Carrying a lower bound's operators from one molecule to another: 6 electrons in 5 orbitals of borinic acid with its H3–B–O–H5 dihedral at 120°

Borinic acid (BH₃O, SMILES BO), turned about its B–O bond so that the dihedral H3–B–O–H5 is 120° (from 180°). Bond lengths in Å: B–O 1.33; B–H3 1.17. We keep 6 electrons in 5 delocalized RHF/def2-SVP orbitals, named by their main parts, and freeze the other 10. Filled in the mean field: 1 = σ(B–O), 2 = σ(B–H3) + p(O), 3 = σ(B–H3) − p(O). Empty: 4 = σ*(B–O) − σ*(B–H3), 5 = σ*(B–O) + σ*(B–H3).

Let a_p and b_p remove an up and a down electron from orbital p, and E_pq = a_p†a_q + b_p†b_q. Then H = Σ h_pq E_pq + ½ Σ (pq|rs) (E_pq E_rs − δ_qr E_ps) is defined by these rounded integrals, with h_pq = h_qp and (pq|rs) = (qp|rs) = (rs|pq). Any others are set to zero. That can drop small repulsion integrals, apart from their mean field, which we add to h. With that and the rounding, this H is only a model of the active space. Energies are in millihartree.
h11 = −3890, h22 = −2780, h33 = −2750, h44 = −2023, h55 = −1905, h12 = 94, h13 = 125, h14 = 288, h15 = 138, h23 = 326, h24 = −94, h25 = −126, h34 = 2, h35 = −200, h45 = −264
(11|11) = 861, (11|22) = 502, (11|33) = 527, (11|44) = 557, (11|55) = 473, (22|22) = 479, (22|33) = 475, (22|44) = 435, (22|55) = 473, (33|33) = 500, (33|44) = 426, (33|55) = 450, (44|44) = 500, (44|55) = 440, (55|55) = 560
(12|12) = 58, (13|13) = 49, (14|14) = 92, (15|15) = 52, (23|23) = 194, (24|24) = 42, (25|25) = 63, (34|34) = 26, (35|35) = 64, (45|45) = 63
(11|12) = −60, (11|13) = −53, (11|14) = −116, (11|15) = −65, (11|23) = −152, (11|24) = 26, (11|25) = 50, (11|35) = 78, (11|45) = 120, (22|12) = −3, (22|14) = −34, (22|15) = −14, (22|24) = 22, (22|25) = 3, (22|34) = −2, (22|35) = 7, (22|45) = 2, (33|13) = −24, (33|14) = −61, (33|15) = −37, (33|23) = −50, (33|24) = 26, (33|25) = −11, (33|34) = 5, (33|35) = 23, (33|45) = 20, (44|12) = −33, (44|13) = −7, (44|14) = −21, (44|15) = −16, (44|23) = −22, (44|24) = −16, (44|25) = 34, (44|34) = −17, (44|35) = 35, (44|45) = 25, (55|12) = 33, (55|13) = −2, (55|14) = 4, (55|15) = 20, (55|23) = 88, (55|24) = 16, (55|25) = −2, (55|34) = 16, (55|35) = −17, (55|45) = −26
(12|13) = −28, (12|14) = 21, (12|15) = 20, (12|23) = 47, (12|24) = −5, (12|25) = −8, (12|34) = 16, (12|35) = −5, (12|45) = −19, (13|14) = 19, (13|15) = 15, (13|23) = 31, (13|24) = 5, (13|25) = 2, (13|34) = −13, (13|35) = −22, (13|45) = −22, (14|15) = 58, (14|23) = 72, (14|24) = −29, (14|25) = 6, (14|34) = −2, (14|35) = −20, (14|45) = −39, (15|23) = 50, (15|24) = −15, (15|25) = 22, (15|34) = −7, (15|35) = −4, (15|45) = −18, (23|24) = −16, (23|25) = −21, (23|34) = 11, (23|35) = −64, (23|45) = −86, (24|25) = −21, (24|34) = 12, (24|35) = −22, (24|45) = 7, (25|34) = −25, (25|35) = 47, (25|45) = 27, (34|35) = −16, (34|45) = −3, (35|45) = 42

E₀ is the lowest energy of this finite-basis H for 6 electrons with total spin 0. ⟨H⟩ is linear in the moments γ_pq = ⟨E_pq⟩ and Γ(pq|rs) = ⟨E_pq E_rs⟩ − δ_qr γ_ps, the spin-free one- and two-electron reduced density matrices (RDMs). As H is real, we can take the state to be real, with γ_pq = γ_qp and Γ(pq|rs) = Γ(rs|pq) = Γ(qp|sr). Minimizing ⟨H⟩ over all values of the moments that meet a chosen set of necessary conditions is a semidefinite program, and gives a lower bound (the variational 2-RDM method, or bootstrap).

Our operators are the excitations E_pq, the triplet excitations M_pq = √6 b_p†a_q, the singlet pairs S_pq = b_q a_p + b_p a_q, the triplet pairs T_pq = √6 a_q a_p, the hole pairs S† and T†, and c_p = √2 a_p and c†. The square roots only clear fractions. Averaging a state over all directions of its spin leaves γ and Γ unchanged, so we always do so, for trial states too. Then γ and Γ determine the averages of our operators' products. Normal ordering gives
⟨S_pq†S_rs⟩ = Γ(pr|qs) + Γ(ps|qr)
For holes, add 2δ_pq w_rs + 2δ_rs w_pq − δ_ps w_rq − δ_rq w_ps to each Γ(pq|rs), where w = δ − γ.

The N-representability conditions that we impose are:
- Sum rules, two for the number of electrons and one for the total spin: Σ γ_pp = 6, Σ_r Γ(pq|rr) = 5γ_pq and Σ_r Γ(pr|rq) = −γ_pq.
- Box bounds: 0 ≤ γ_pp ≤ 2, 0 ≤ Γ(pp|qq) ≤ 4, and any other γ is within ±1 and Γ within ±2.
- ⟨A†A⟩ ≥ 0 for each single operator A above.
- The square O†O has ⟨O†O⟩ ≥ 0 for every real combination O of the operators in a chosen basis, so that their moment matrix ⟨A†B⟩ is positive semidefinite. It has a block for each type of operator, and the constant 1 counts as type E. Complete blocks give the P (S, T), Q (S†, T†) and G (E, M) conditions.

This H is small enough to diagonalize, so we do that first. To make a trial state, we take the main kets of the exact lowest state, and optimize and round their amplitudes. This trial state, which we don't normalize, gives an upper bound. In its kets, pq creates the singlet pair a_p†b_q† + a_q†b_p†, and pp creates a_p†b_p†.
ψ = 500|11 22 33⟩ − 19|11 22 55⟩ − 17|11 33 55⟩ − 17|22 33 44⟩ + 15|11 23 55⟩ − 11|11 33 44⟩ − 11|22 33 45⟩ − 9|22 33 55⟩ − 8|11 23 45⟩ − 7|11 22 44⟩ − 7|12 33 44⟩ + 6|11 22 45⟩ + 6|11 33 45⟩ + 5|12 33 55⟩ + 4|11 23 44⟩ + 4|14 22 35⟩ + 3|15 24 33⟩
Its energy is U ≈ −11605.891, and its correlation energy, counted from its first ket, is 20. The orbitals hold 1.99, 1.99, 1.99, 0.01 and 0.01 electrons, each rounded separately. By the gap we mean U minus the lower bound, and by a gain or loss a rise or fall of the lower bound. We also solve with complete blocks beforehand, and use that bound and E₀ to judge our progress and decide when to stop.

We start from 21 operators, and add 21 by a quick search that, after each solve, takes the candidate with the highest estimated gain per operator. That gives this basis:
Block E: 1, E11, E14, E32, E41, E44, E45
Block M: all but M31, M33 and M43
Block S: S11, S14, S44
Block S†: S11†, S14†, S33†, S44†
Block T: T14
Block T†: T14†
Block c: c1, c4
Block c†: c1†, c4†
The bound is then −11695.4.

At each step we look for single operators or small groups that would rule out the current minimizer, and shortlist them, mainly by cheap estimates that use ψ. We try each candidate by solving again, and keep the one that raises the bound most per operator. Those that we show or work through are picked afterwards: the winner, and a sample that favours large gains and violations. Choices are made before rounding, and ties or very near ties are broken arbitrarily. Gains, losses and computed bounds follow from the rounded gaps, so a very small gain or loss shows as zero. Moments, matrix entries, weights and other diagnostics are each rounded from unrounded values, so they can disagree in the last digits, or show as zero when small. Numbers are computed in floating point unless they are called proved. Proved bounds are rounded outwards, and the windows between them come from the printed numbers, as do percentages. By the minimizer we mean the optimal moments, taken near their analytic centre if they aren't unique.

In tables, O combines the new operators, and perhaps some already in the basis, so that its square has a negative average at the minimizer.

Steps 1 to 3, showing only what we keep:
step | gap | add | O | ⟨O†O⟩ | in ψ | gain
1 | 89.5 | M31 | M25 − M31 | −1.6 | 0.04 | 44.6
2 | 44.9 | E23 | E23 − 0.9 E45 | −0.11 | 0.013 | 11.5
3 | 33.4 | M43 | M34 − 0.9 M15 − 0.2 M43 + 0.2 M51 | −0.20 | 0.38 | 8.6

If a square averages to −v at the minimizer, forcing it up to zero should raise the bound by about kv²/2, where k is its stiffness. A new operator often gains more than that, since it allows other squares too. One extra solve gives the stiffness of every square: 1/k = gᵀ(∇²Φ)⁻¹g, where g is the gradient of that average with respect to the independent moments, and Φ = −μ Σ log det is the interior-point solver's barrier, summed over the blocks and scalar inequalities, at the central path's point with μ = gap/200.

Step 4. The gap is 24.76. We try 44 candidates, and show 11.
(a) The minimizer has Γ(24|24) = −0.14 (−0.04 in ψ; coefficient 42 in ⟨H⟩, counting every term with this moment) and Γ(22|22) = 1.971 (1.989 in ψ). For A = S22†, B = S33† and C = S44†,
⟨A†A⟩ = 4 − 4γ22 + 2Γ(22|22) = 0.028
⟨A†B⟩ = 2Γ(23|23) = −0.015, ⟨B†B⟩ = 4 − 4γ33 + 2Γ(33|33) = 0.035
⟨A†C⟩ = 2Γ(24|24) = −0.29, ⟨B†C⟩ = 2Γ(34|34) = −0.20, ⟨C†C⟩ = 4 − 4γ44 + 2Γ(44|44) = 3.93
So O = A + 0.7B + 0.1C has ⟨O†O⟩ = −0.023, against 0.036 in ψ.
Adding S22† would give the enlarged matrix the lowest eigenvalue −0.030, whose eigenvector's square has stiffness 1700, which suggests a gain of 0.77. It gains 1.30.
(b) The minimizer has Γ(23|23) = −0.007 (0.004 in ψ; coefficient 194 in ⟨H⟩) and Γ(24|24) = −0.14 (−0.04 in ψ; coefficient 42 in ⟨H⟩). For A = S22†, B = S33†, C = S44† and D = S55†,
⟨A†A⟩ = 4 − 4γ22 + 2Γ(22|22) = 0.028
⟨A†B⟩ = 2Γ(23|23) = −0.015, ⟨B†B⟩ = 4 − 4γ33 + 2Γ(33|33) = 0.035
⟨A†C⟩ = 2Γ(24|24) = −0.29, ⟨B†C⟩ = 2Γ(34|34) = −0.20, ⟨C†C⟩ = 4 − 4γ44 + 2Γ(44|44) = 3.93
⟨A†D⟩ = 2Γ(25|25) = −0.26, ⟨B†D⟩ = 2Γ(35|35) = −0.28, ⟨C†D⟩ = 2Γ(45|45) = −0.02, ⟨D†D⟩ = 4 − 4γ55 + 2Γ(55|55) = 3.93
So O = A + 0.9B + 0.1C + 0.1D has ⟨O†O⟩ = −0.089, against 0.026 in ψ.
Adding S22† and S55† would give eigenvalue −0.075 and stiffness 1000, so we expect 2.8. They gain 4.25, and separately they gain 1.30 and 1.27.
Gains from other candidates: E13 → 0.30; E15 and E42 → 3.32; E25 and E35 → 2.23; E31 → 1.04; E54 → 1.94; S22, S33 and S55 → 2.15; S15† → 1.11; S55† → 1.27; T35† → 0.34.
We keep S22† and S55†.

Step 5. The gap is 20.51. We try 42 candidates, and show 8.
The off-diagonal moments that lower the minimizer's energy most, relative to ψ, are Γ(11|35) = −0.05 (0.00 in ψ; coefficient 156 in ⟨H⟩), Γ(14|35) = 0.21 (0.03 in ψ; coefficient −40 in ⟨H⟩) and Γ(15|24) = 0.23 (0.02 in ψ; coefficient −30 in ⟨H⟩).
add | lowest eigenvector of the enlarged matrix | eigenvalue −v | eigenvector's square in ψ | k | kv²/2 | gain
E12 | 0.6 E12 − 0.5 E45 + 0.4 E32 + 0.3 + … | −0.0068 | 0.0060 | 6400 | 0.15 | 1.02
E15, E42 | 0.8 E15 + 0.5 E14 + 0.2 E23 − 0.1 E45 + … | −0.026 | 0.022 | 3600 | 1.2 | 3.43
E25, E35 | 0.7 E35 − 0.6 E25 − 0.3 E14 − 0.2 E41 + … | −0.048 | 0.035 | 1400 | 1.6 | 3.09
E25, E35, E52 | 0.7 E25 − 0.5 E35 + 0.5 E14 + 0.2 E41 + … | −0.053 | 0.037 | 1100 | 1.5 | 3.43
E52 | E14 + 0.1 E23 + 0.1 E52 + 0.08 E32 + … | −0.015 | 0.023 | 3800 | 0.43 | 0.87
S13† | 0.6 S22† + 0.5 S11† + 0.4 S13† + 0.4 S33† + … | −0.0019 | 0.0071 | 11000 | 0.02 | 0.10
S23† | 0.8 S23† + 0.5 S11† + 0.3 S22† + 0.3 S33† + … | −0.013 | 0.0075 | 3000 | 0.25 | 0.48
T12†, T13†, T45† | 0.7 T12† − 0.7 T13† + 0.1 T14† + 0.09 T45† | −0.036 | 0.040 | 1200 | 0.78 | 1.43
We keep E15 and E42.

Steps 6 to 17, showing only what we keep:
step | gap | add | O | ⟨O†O⟩ | in ψ | gain
6 | 17.08 | E54 | E54 − 0.9 E23 + 0.6 E45 + 0.46 E11 − 0.9 | −0.011 | 0.010 | 2.65
7 | 14.43 | E53 | E14 − 0.1 E53 + 0.05 E41 | −0.012 | 0.016 | 1.81
8 | 12.62 | E51 | E15 + 0.8 E14 − 0.1 E42 + 0.07 E41 + 0.07 E51 | −0.0060 | 0.016 | 2.12
9 | 10.50 | E52 | E14 + 0.7 E15 + 0.1 E52 − 0.07 E42 + 0.06 E41 | −0.012 | 0.023 | 2.25
10 | 8.25 | T15† | T14† + 0.8 T15† | −0.013 | 0.0012 | 0.91
11 | 7.34 | E12, E55 | E12 − 0.9 E44 + 0.8 E55 | −0.022 | 0.018 | 1.88
12 | 5.46 | E24 | E24 − 0.8 E14 − 0.05 E41 + 0.05 E42 | −0.0094 | 0.0032 | 0.97
13 | 4.49 | E13 | E12 + 0.9 E13 − 0.7 E44 + 0.6 E55 − 0.4 E54 | −0.0058 | 0.016 | 0.40
14 | 4.09 | E35 | E35 − 0.8 E14 + 0.07 E53 − 0.06 E41 | −0.010 | 0.0036 | 0.32
15 | 3.77 | E25 | E25 + 0.5 E35 + 0.06 E53 + 0.05 E52 + 0.02 E51 | −0.0025 | 0.0022 | 0.23
16 | 3.54 | S12†, S23†, S45† | S23† + 0.5 S12† + 0.05 S55† − 0.03 S45† | −0.0053 | 0.0010 | 0.87
17 | 2.666 | S13† | S12† − S13† + 0.7 S33† + 0.05 S55† | −0.0036 | 0.0012 | 0.346

With 22 operators added, the gap is 2.320. We stop here, and accept this gap against the 0.780 that complete blocks would leave. We try removing each operator in turn, and drop 9 that add little. We keep these, with a gap of 2.351:
Block E: all but E21, E22, E31, E33, E34 and E43
Block M: all but M33
Block S†: all but S14†, S15†, S24†, S25†, S34† and S35†
Block T†: T14†, T15†

The dual solution is a certificate: it writes ⟨H⟩ as the bound plus nonnegative terms, such as weighted squares. A term's slack is its value in ψ, so the slacks add up to the gap and show where the bound, or ψ, falls short. In a tight certificate, an operator's square can therefore have a large weight only if the operator nearly annihilates ψ. A certificate's split into squares isn't unique, so squares that we quote in different places can come from different splits.

The sum-of-squares certificate for the conditions that we chose, rounded to rational numbers and verified in exact arithmetic, proves E₀ ≥ −11608.243. These are some of its main squares:
weight | operator | slack
358 | E14 + 0.67 E15 − 0.31 E24 + 0.19 E32 + … | 0.29
297 | S23† + 0.26 S13† + 0.21 S22† + 0.13 S33† + … | 0.02
141 | S11† − 0.4 S13† + 0.3 S22† + 0.28 S33† + … | 0.08
60 | M35 + 0.5 M25 − 0.39 M24 + 0.33 M32 + … | 0.09
Since E14 puts an electron into the nearly full σ(B–O), it nearly annihilates ψ, and its square averages to only 0.0042 there.
Since S23† puts an electron into the nearly full σ(B–H3) − p(O), it nearly annihilates ψ, and its square averages to only 0.0058 there.

With the trial state, we have proved −11608.243 ≤ E₀ ≤ −11605.891, a window of 2.352, or 12% of ψ's correlation energy. Our earlier diagonalization gave E₀ ≈ −11606.243, so the lower bound is off by 2.000 and the upper by 0.352.

The next molecule: Cytosine (C₄H₅N₃O, SMILES Nc1cc[nH]c(=O)n1, with its heavy atoms numbered from the left), with the three bonds at N1 each 32° out of plane. Bond lengths in Å: N1–H9, N1–H10 1.00. We keep 6 electrons in 5 delocalized RHF/6-31G orbitals, named by their main parts, and freeze the other 52. Filled in the mean field: 1 = sp(N1), 2 = σ(N1–H10) − σ(N1–H9), 3 = σ(N1–H10) + σ(N1–H9) + sp(N1). Empty: 4 = σ*(N1–H10) − σ*(N1–H9), 5 = σ*(N1–H10) + σ*(N1–H9). We choose molecules whose active orbitals, when localized, have the same pattern of σ and π bonds, if any. We number each one's orbitals to match the last as well as we can, by their integrals and mean-field density, and carry each operator over by those numbers. H now has these integrals:
h11 = −3190, h22 = −3335, h33 = −3804, h44 = −2476, h55 = −2452, h12 = −2, h13 = −42, h14 = 3, h15 = 87, h23 = 4, h24 = −449, h25 = −45, h34 = 50, h35 = −527, h45 = −25
(11|11) = 652, (11|22) = 518, (11|33) = 536, (11|44) = 507, (11|55) = 468, (22|22) = 595, (22|33) = 599, (22|44) = 568, (22|55) = 535, (33|33) = 700, (33|44) = 567, (33|55) = 599, (44|44) = 577, (44|55) = 527, (55|55) = 564
(12|12) = 31, (13|13) = 63, (14|14) = 44, (15|15) = 31, (23|23) = 132, (24|24) = 140, (25|25) = 62, (34|34) = 54, (35|35) = 122, (45|45) = 106
(11|12) = 2, (11|13) = 63, (11|15) = −39, (11|24) = 134, (11|25) = 13, (11|34) = −11, (11|35) = 108, (11|45) = 9, (22|13) = −5, (22|14) = −2, (22|15) = −7, (22|23) = −5, (22|24) = 70, (22|25) = 9, (22|34) = −5, (22|35) = 72, (22|45) = 2, (33|13) = −12, (33|23) = 2, (33|24) = 56, (33|25) = 3, (33|34) = −14, (33|35) = 131, (33|45) = 4, (44|12) = 4, (44|13) = −5, (44|14) = −12, (44|15) = −2, (44|23) = −25, (44|24) = 51, (44|25) = 21, (44|34) = 6, (44|35) = 54, (44|45) = −20, (55|12) = −4, (55|13) = −28, (55|14) = 8, (55|23) = 20, (55|24) = 21, (55|25) = −11, (55|34) = −17, (55|35) = 81, (55|45) = 22
(12|14) = 19, (12|25) = 14, (12|34) = 26, (12|35) = 4, (12|45) = −16, (13|14) = −2, (13|15) = 3, (13|24) = 47, (13|25) = 6, (13|35) = 20, (14|15) = 4, (14|23) = 55, (14|24) = 5, (14|25) = −22, (14|34) = −3, (14|45) = 40, (15|23) = 8, (15|24) = −36, (15|25) = −7, (15|35) = −27, (15|45) = 5, (23|24) = 6, (23|25) = −39, (23|34) = −18, (23|35) = −4, (23|45) = 99, (24|25) = 6, (24|34) = −15, (24|35) = 91, (24|45) = 15, (25|34) = 49, (25|35) = 15, (25|45) = −55, (34|35) = −5, (34|45) = −41, (35|45) = −7

As before, we first diagonalize H, solve with complete blocks, and make a trial state:
ψ = 200|11 22 33⟩ − 16|11 33 44⟩ − 11|11 22 55⟩ − 8|11 33 55⟩ + 6|11 23 45⟩ − 5|22 33 44⟩ − 4|11 22 44⟩ − 3|11 24 35⟩ − 3|12 33 45⟩ − 3|13 22 55⟩ − 3|22 33 55⟩ − 2|11 23 44⟩ + 2|11 23 55⟩ + 2|11 44 55⟩ − |12 33 55⟩ + |15 24 33⟩
Its energy is U ≈ −12589.959, and its correlation energy, counted from its first ket, is 39. The orbitals hold 2.00, 1.98, 1.99, 0.02 and 0.02 electrons, each rounded separately.

With the same 55 operators, the bound is −12595.89 and the gap is 5.93. This is what removing some of them would lose, for the last H and for this one:
operator | loss before | loss now
E42 | 1.30 | 13.40
M25 | 0.241 | 1.21
M41 | 0.403 | 0.69
M52 | 0.494 | 1.09
M55 | 2.01 | 2.56
S23† | 0.83 | 0.55
S33† | 1.55 | 2.53
T15† | 0.400 | 0.00

Step 1. The gap is 5.93. We try 22 candidates, and show 8.
Off the diagonal, the energy is lowered most by Γ(11|24) = −0.019 (0.000 in ψ; coefficient 268 in ⟨H⟩), Γ(35|35) = −0.141 (−0.109 in ψ; coefficient 122 in ⟨H⟩), Γ(24|35) = −0.132 (−0.119 in ψ; coefficient 182 in ⟨H⟩) and Γ(24|33) = −0.018 (0.000 in ψ; coefficient 112 in ⟨H⟩).
add | eigenvector | −v | in ψ | k | kv²/2 | gain
E31 | 0.6 E35 − 0.4 E15 − 0.3 E31 + 0.4 + … | −0.00052 | 0.0029 | 47000 | 0.01 | 0.02
E34 | 0.7 E34 + 0.6 E25 − 0.2 E32 − 0.2 E54 + … | −0.0083 | 0.0014 | 21000 | 0.72 | 1.04
E43 | 0.8 E25 − 0.5 E24 − 0.3 E14 + 0.021 E43 + … | −0.00085 | 0.00066 | 260000 | 0.09 | 0.16
S11, S22, S44 | S44 + 0.08 S22 + 0.04 S11 | −0.0061 | 0.0036 | 2400 | 0.04 | 0.05
S24, S35 | 0.7 S35 + 0.7 S24 | −0.0026 | 0.0045 | 19000 | 0.06 | 0.09
S24†, S35† | 0.6 S35† + 0.5 S24† + 0.4 S11† + 0.3 S33† + … | −0.012 | 0.0022 | 6400 | 0.46 | 0.74
S35† | 0.6 S11† + 0.5 S33† + 0.5 S35† + 0.2 S22† + … | −0.0035 | 0.0041 | 6900 | 0.04 | 0.13
T12†, T25†, T34† | 0.6 T12† + 0.6 T34† + 0.4 T14† + 0.4 T25† + … | −0.0024 | 0.0017 | 7200 | 0.02 | 0.04
We keep E34.

Step 2. The gap is 4.89. We try 22 candidates, and show 10.
add | eigenvector | −v | in ψ | k | kv²/2 | gain
E22 | 0.5 E44 − 0.4 E55 + 0.3 E22 − 0.6 + … | −0.0027 | 0.0062 | 25000 | 0.09 | 0.51
E22, E31, E33 | 0.6 E55 + 0.5 E33 − 0.5 E44 − 0.3 E22 + … | −0.011 | 0.0082 | 9800 | 0.59 | 0.78
E22, E33 | 0.6 E55 − 0.5 E44 + 0.5 E33 − 0.4 E22 + … | −0.010 | 0.010 | 8100 | 0.41 | 0.51
E43 | 0.7 E25 + 0.7 E34 − 0.2 E24 + 0.04 E43 + … | −0.0032 | 0.00071 | 220000 | 1.1 | 0.86
S11, S22, S44 | S44 + 0.09 S22 + 0.04 S11 | −0.011 | 0.0036 | 2300 | 0.14 | 0.16
S24† | 0.6 S33† + 0.5 S11† + 0.5 S24† + 0.3 S22† + … | −0.0030 | 0.0046 | 6600 | 0.03 | 0.08
S24†, S35† | 0.6 S35† + 0.5 S24† + 0.4 S33† + 0.4 S11† + … | −0.011 | 0.0023 | 6200 | 0.38 | 0.40
S34† | 0.8 S23† − 0.6 S12† − 0.2 S34† + 0.08 S45† + … | −0.00067 | 0.00055 | 69000 | 0.02 | 0.05
S35† | 0.7 S35† + 0.5 S33† + 0.5 S11† + 0.3 S22† + … | −0.0046 | 0.0049 | 6800 | 0.07 | 0.12
T24†, T35† | 0.8 T35† + 0.5 T24† + 0.2 T14† + … | −0.0051 | 0.00061 | 14000 | 0.18 | 0.30
We keep E43.

With 2 operators added, the gap is 4.03. We stop here, and accept this gap against the 1.831 that complete blocks would leave. We try removing each operator in turn, and drop the constant, S12†, T14† and T15†, which add little. The gap is then 4.05.

The sum-of-squares certificate for the conditions that we chose, rounded to rational numbers and verified in exact arithmetic, proves E₀ ≥ −12594.02. These are some of its main squares:
weight | operator | slack
289 | E24 + 0.72 E35 − 0.29 E15 + 0.13 E42 + … | 0.24
229 | E32 + 0.7 E54 + 0.45 E45 + 0.23 E23 + … | 0.74
100 | S33† + 0.35 S22† − 0.18 S13† + 0.09 S55† + … | 0.19
62 | M24 + 0.72 M35 + 0.36 M44 + 0.36 M55 + … | 0.20
To see why E24 and E42 go together, note that E24|11 33 44⟩ = E42|11 22 33⟩. These kets have amplitudes −16 and 200 in ψ, so they cancel in E24 + 0.08 E42. Its square averages to 0.0086 in ψ, against 0.021 for E24 alone.
Note that S33†|11 22 55⟩ = S55†|11 22 33⟩. These kets have amplitudes −11 and 200 in ψ, so they cancel in S33† + 0.055 S55†. Its square averages to 0.0017 in ψ, against 0.014 for S33† alone.
The sum M44 + M55 is √6 times the spin-lowering operator of orbital 4 and orbital 5 together, whose spins largely cancel: its square averages to 0.0059 in ψ, against 0.022 for M44 alone.

With the trial state, we have proved −12594.02 ≤ E₀ ≤ −12589.95, a window of 4.07, or 10% of ψ's correlation energy. Our earlier diagonalization gave E₀ ≈ −12590.42, so the lower bound is off by 3.60 and the upper by 0.47.

Here is a summary, with the gap that each H has if we give it the final basis, or complete blocks:
molecule | gap at first | added | dropped | kept | gap then | with the final basis | with complete blocks
1 | 89.5 | 22 | 9 | 55 | 2.351 | 5.46 | 0.780
2 | 5.93 | 2 | 4 | 53 | 4.05 | 4.05 | 1.831